Two electrons in an elliptic quantum dot

Two electrons in a trap with frequencies 1 and 1.2 have the relative Hamiltonian H = p² + ¼[x² + 1.44y²] + λ/r on ℝ², in oscillator units, with λ = 6. E₁ ≤ E₂ ≤ … are its triplet levels that are even in x and odd in y.

Bounds, including ρ, are rounded outwards (lower ones down, upper ones up). Gaps come from the printed numbers.

At λ = 0, the levels (i + ½) + 1.2(j + ½), with i even and j odd, begin with 2.3 at (0, 1), 4.3 at (2, 1), 4.7 at (0, 3), 6.3 at (4, 1), 6.7 at (2, 3), 7.1 at (0, 5) and 8.3 at (6, 1). The tangent 6/r ≥ 9/2.46 − 3r²/2.46³ takes 0.80608 off each squared trap frequency, leaving modes 0.4404 and 0.7962. So E₁ ≥ 5.073 from 3.6585 + 0.5 × 0.4404 + 1.5 × 0.7962 and E₂ ≥ 5.953 from 3.6585 + 2.5 × 0.4404 + 1.5 × 0.7962.

Trial functions are rᵏ sin lθ exp(−0.275r²), with θ the angle from the x axis and |l| ≤ k ≤ D. H sends rᵏ to (l² − k²)rᵏ⁻² + λrᵏ⁻¹ + (1.1k + 1.1)rᵏ + (0.0575 − 0.11 cos²θ)rᵏ⁺², and between l = 1, 3 and 5, cos²θ has diagonal 1/4, 1/2, 1/2 and couplings 1/4 and 1/4.

Levels rise with λ, and if Eₙ₊₁ ≥ ρ, a state with mean η < ρ and variance σ² proves Eₙ ≥ η − σ²/(ρ − η). So start from E₇ ≥ 8.3, and raise λ while the Ritz value of E₆ (D = 28) stays under that.
λ | Ritz values just below η | η − σ²/(ρ − η) | from here on
2.4 | 5.30, 5.97, 7.16, 7.58 | 8.2390 − (1.1×10⁻²⁵)/(8.3 − 8.2390) | E₆ ≥ 8.238
4.1 | 4.63, 5.96, 6.79, 7.73 | 8.1861 − (2.5×10⁻²⁵)/(8.238 − 8.1861) | E₅ ≥ 8.186
5.4 | 5.25, 6.45, 7.38 | 8.1485 − (9.0×10⁻²⁵)/(8.186 − 8.1485) | E₄ ≥ 8.148

At λ = 6, take ρ = 8.148. On the lowest three Ritz vectors, each negative eigenvalue μ of H − ρ against (H − ρ)² gives one of Lehmann's lower bounds ρ + 1/μ, from E₃ down. E₁'s gap is relative to its Coulomb shift 3.22.
D | functions | E₃ | E₂ | E₁ | σ² for E₁ | gap | time
4 | 6 | [7.39, 7.67] | [6.631, 6.714] | [5.5213, 5.5229] | 0.0039 | 0.050% | 7 ms
6 | 12 | [7.6308, 7.6370] | [6.6632, 6.6660] | [5.521833, 5.521854] | 5.1×10⁻⁵ | 0.00065% | 9 ms
8 | 20 | [7.636227, 7.636311] | [6.664897, 6.664940] | [5.52184336, 5.52184355] | 4.5×10⁻⁷ | 5.9×10⁻⁶% | 10 ms
12 | 42 | [7.636304295, 7.636304301] | [6.664928590, 6.664928594] | [5.521843476, 5.521843477] | 1.7×10⁻¹¹ | 3.1×10⁻⁸% | 20 ms
For E₁ alone, ρ = 5.953 would have served too. E₁'s trial state has weights 0.9710, 0.0287, 0.0003 in l = 1, 3, 5, and under 0.0001 in each other l.